Is the CCSD density matrix that of any state? Cyclotrisilane (Si₃H₆) with Si1–H1 at 2.5 Å, (10e, 10o)

The model geometry is D3h, with these bond lengths in Å: Si1–Si2, Si1–Si3, Si2–Si3 2.34; Si1–H1, Si1–H2, Si2–H3, Si2–H4, Si3–H5, Si3–H6 1.47. Angle: H1–Si1–Si2 122°. Dihedral: Si3–Si1–Si2–H3 about −111°. From there Si1–H1 is set to 2.5 Å, the pieces moving rigidly. H is the Coulomb Hamiltonian of 10 electrons in the 10 natural orbitals of a ¹A′ CASSCF/6-31G solution, with 19 inner orbitals (12 a′, 7 a″) kept full. This finite model is defined by its integrals in double precision, and its lower bounds say nothing about the continuum.

Orbitals (Cs labels; main atomic weights):
1 (a″): σ(Si–H); Si2/Si3 3p 26%, H3/H6 1s 24%, H4/H5 1s 24%
2 (a′): σ(Si–H); Si2/Si3 3p 32%, H3/H6 1s 25%, H4/H5 1s 25%
3 (a′): σ(Si–H); Si2/Si3 3p 50%, H4/H5 1s 25%
4 (a″): σ(Si–H); Si2/Si3 3p 42%, H4/H5 1s 29%
5 (a′): σ(Si1–H1); H1 1s 52%, Si1 3p 37%
6 (a′): σ*(Si1–H1); H1 1s 47%, Si1 3p 37%
7 (a′): σ*(Si–H); Si2/Si3 3p 48%, H4/H5 1s 28%
8 (a″): σ*(Si–Si, Si–H); Si2/Si3 3s 34%, H4/H5 1s 24%, H3/H6 1s 24%
9 (a′): σ*(Si–H); Si2/Si3 3s 31%, H3/H6 1s 27%, Si2/Si3 3p 19%
10 (a″): σ*(Si–H); Si2/Si3 3p 57%, H3/H6 1s 21%

The determinant Φ with occupations |2222200000⟩ lies at −869.9469 hartree. E is H's lowest singlet eigenvalue, in millihartree (mEh) from there, and −E will be called the correlation energy. Which positivity conditions do the CCSD moments break, and does that take the CCSD energy below E?

Energy bounds are rounded outwards (lower ones down, upper ones up), and the Hartree–Fock, MP2, CCSD and CCSD(T) energies towards E. The bounds' gaps, and the percentages that follow, come from the printed numbers.

⟨H⟩ is linear in the one- and two-electron density matrices (the moments), so its minimum under conditions that every state obeys is a lower bound, here certified in interval arithmetic. The minimizing moments are called the optimum. With annihilators a, occupations n = a†a and their total N, ⟨B†B⟩ ≥ 0 for any linear combination B of monomials aa (D), a†a† (Q) or a†a (G). For aaa (T1) or a†aa (T2), the three-electron terms cancel in ⟨B†B + BB†⟩ ≥ 0. The moments are spin-invariant, and obey the sum rules ⟨X(N − 10)⟩ = ⟨XS_z⟩ = 0 for X = 1 or a†a.

Full CI (9,772 ¹A′ functions) gives a state Ψ with the leading weights |2222200000⟩ 0.850, |2222020000⟩ 0.103, |2211201001⟩ 0.0037, |2211200110⟩ 0.0033, |2121201100⟩ 0.0028, |1122200110⟩ 0.0027. Ψ proves E ≤ −110.900 and is numerically exact, so a lower bound's gap to that is its own slack. MP2, CCSD (iterated from the CISD amplitudes) and CCSD(T) are floating-point values for the same H, on the restricted Hartree–Fock solution that Φ relaxes to. Its HOMO–LUMO gap is 0.40 hartree. In mEh from Φ, it lies at −0.137, MP2 at −64.634, CCSD at −110.675 and CCSD(T) at −110.835.

The CCSD moments are symmetrized matrix elements between its left (Λ) and right states. They obey the sum rules and give its energy, but since the two states differ, squares need not be positive. Like the optima, they are uncertified. In this selection, n with no arrow counts both spins, and S is an orbital's spin.
rounded mean of | Ψ | CCSD | DQG+T1+T2 | DQG
n₁ | 1.981 | 1.981 | 1.981 | 1.978
n₂ | 1.980 | 1.980 | 1.980 | 1.978
n₃ | 1.974 | 1.974 | 1.974 | 1.974
n₄ | 1.971 | 1.971 | 1.971 | 1.971
n₅ | 1.783 | 1.784 | 1.783 | 1.782
n₆ | 0.218 | 0.216 | 0.218 | 0.220
n₇ | 0.026 | 0.026 | 0.026 | 0.029
n₈ | 0.025 | 0.025 | 0.025 | 0.025
n₉ | 0.024 | 0.024 | 0.024 | 0.024
n₁₀ | 0.018 | 0.018 | 0.018 | 0.020
a†₆↑a†₆↓a₅↓a₅↑ | −0.310 | −0.309 | −0.310 | −0.310
a†₇↑a†₇↓a₃↓a₃↑ | −0.039 | −0.039 | −0.039 | −0.058
a†₇↑a†₇↓a₄↓a₄↑ | −0.039 | −0.039 | −0.039 | −0.042
S₃·S₄ | −0.006 | −0.006 | −0.006 | −0.004
S₈·S₉ | −0.005 | −0.005 | −0.005 | −0.002

An eigenvalue is the least value of a condition's mean square over B with coefficients of norm 1. For the CCSD moments:
condition | eigenvalue | its operator B
D | −0.00015 | 0.54 a₇↓a₆↑ − 0.54 a₇↑a₆↓ + 0.47 a₆↓a₆↑ + 0.21 a₇↓a₇↑ + 0.18 a₉↓a₉↑ + …
Q | −0.00008 | 0.56 a†₅↑a†₅↓ + 0.53 a†₃↑a†₅↓ − 0.53 a†₃↓a†₅↑ + 0.20 a†₆↑a†₆↓ + 0.15 a†₂↑a†₂↓ + …
G | −0.00019 | 0.39 a†₅↑a₆↑ + 0.39 a†₅↓a₆↓ + 0.30 a†₅↑a₇↑ + 0.30 a†₅↓a₇↓ + 0.26 a†₃↑a₇↑ + …
T1 | above −10⁻⁵ | –
T2 | −0.0012 | 0.49 n₆↓a₅↑ + 0.49 n₆↑a₅↑ − 0.43 a†₅↓a₆↓a₆↑ − 0.39 n₅↓a₅↑ + 0.13 n₇↑a₅↑ + …

CCSD violates D, for example on orbitals 5 [σ(Si1–H1)], 6 [σ*(Si1–H1)] and 7 [σ*(Si–H)]. Take B₁ = a₅↓a₅↑, B₂ = a₆↓a₆↑ and B₃ = a₇↓a₆↑.
rounded mean of | Ψ | CCSD
B₁†B₁ = n₅↑n₅↓ | 0.891327 | 0.891943
B₂†B₂ = n₆↑n₆↓ | 0.108114 | 0.107533
B₃†B₃ = n₆↑n₇↓ | 0.001625 | 0.000261
B₁†B₂ = a†₅↑a†₅↓a₆↓a₆↑ | −0.310068 | −0.309448
B₁†B₃ = a†₅↑a†₅↓a₇↓a₆↑ | −0.008027 | −0.008726
B₂†B₃ = n₆↑a†₆↓a₇↓ | 0.002447 | 0.002845
For B = 5B₁ + 14B₂ + 14B₃, the last column gives ⟨B†B⟩ = 25×0.891943 + 196×0.107533 + 196×0.000261 − 140×0.309448 − 140×0.008726 + 392×0.002845 = −0.002921, against 0.217943 in Ψ.

CCSD violates G, for example on orbitals 5 [σ(Si1–H1)], 6 [σ*(Si1–H1)] and 7 [σ*(Si–H)]. Take B₁ = a†₆↑a₅↓, B₂ = a†₅↑a₆↓ and B₃ = a†₅↑a₇↓.
rounded mean of | Ψ | CCSD
B₁†B₁ = n₅↓(1−n₆↑) = n₅↓ − n₅↓n₆↑ | 0.890874 | 0.891493
B₂†B₂ = (1−n₅↑)n₆↓ = n₆↓ − n₅↑n₆↓ | 0.108147 | 0.107580
B₃†B₃ = (1−n₅↑)n₇↓ = n₇↓ − n₅↑n₇↓ | 0.001479 | 0.000122
B₁†B₂ = a†₅↓a₆↑a†₅↑a₆↓ = −a†₅↑a†₅↓a₆↓a₆↑ | 0.310068 | 0.309448
B₁†B₃ = a†₅↓a₆↑a†₅↑a₇↓ = −a†₅↑a†₅↓a₇↓a₆↑ | 0.008027 | 0.008726
B₂†B₃ = (1 − n₅↑)a†₆↓a₇↓ | 0.002496 | 0.002895
For B = 4B₁ − 11B₂ − 18B₃, the last column gives ⟨B†B⟩ = 16×0.891493 + 121×0.107580 + 324×0.000122 − 88×0.309448 − 144×0.008726 + 396×0.002895 = −0.020952, against 0.365511 in Ψ.

The lower bounds L are:
conditions | L | gap over −E | seconds
DQ | −320.917 | 189% | 0.9
DQG | −113.948 | 2.7% | 1.3
DQG+T1 | −111.484 | 0.53% | 3.1
DQG+T1+T2 | −110.917 | 0.015% | 33
Each comes with an identity ⟨H⟩ − L = a sum of squares, which holds for any moments that obey the sum rules. Split by condition, the certificates found give, in mEh:
certificate | moments | D | Q | G | T1 | T2 | rounding | ⟨H⟩ − L
DQ | Ψ | 87.311 | 122.704 | – | – | – | 0.002 | 210.017
DQ | CCSD | 87.368 | 122.875 | – | – | – | −0.001 | 210.242
DQG | Ψ | 0.574 | 0.241 | 2.233 | – | – | 0.000 | 3.048
DQG | CCSD | 0.599 | 0.265 | 2.410 | – | – | −0.001 | 3.273
DQG+T1 | Ψ | 0.039 | 0.008 | 0.204 | 0.333 | – | 0.000 | 0.584
DQG+T1 | CCSD | 0.047 | 0.012 | 0.371 | 0.380 | – | −0.001 | 0.809
DQG+T1+T2 | Ψ | 0.000 | 0.001 | 0.003 | 0.000 | 0.012 | 0.001 | 0.017
DQG+T1+T2 | CCSD | 0.004 | 0.010 | 0.022 | 0.000 | 0.206 | 0.000 | 0.242

CCSD is at least 0.225 mEh above E (about 0.20% of −E), although no state has its moments. CCSD(T) is at least 0.065 mEh above E (about 0.059% of −E). MP2 is at least 46.266 mEh above E (about 42% of −E).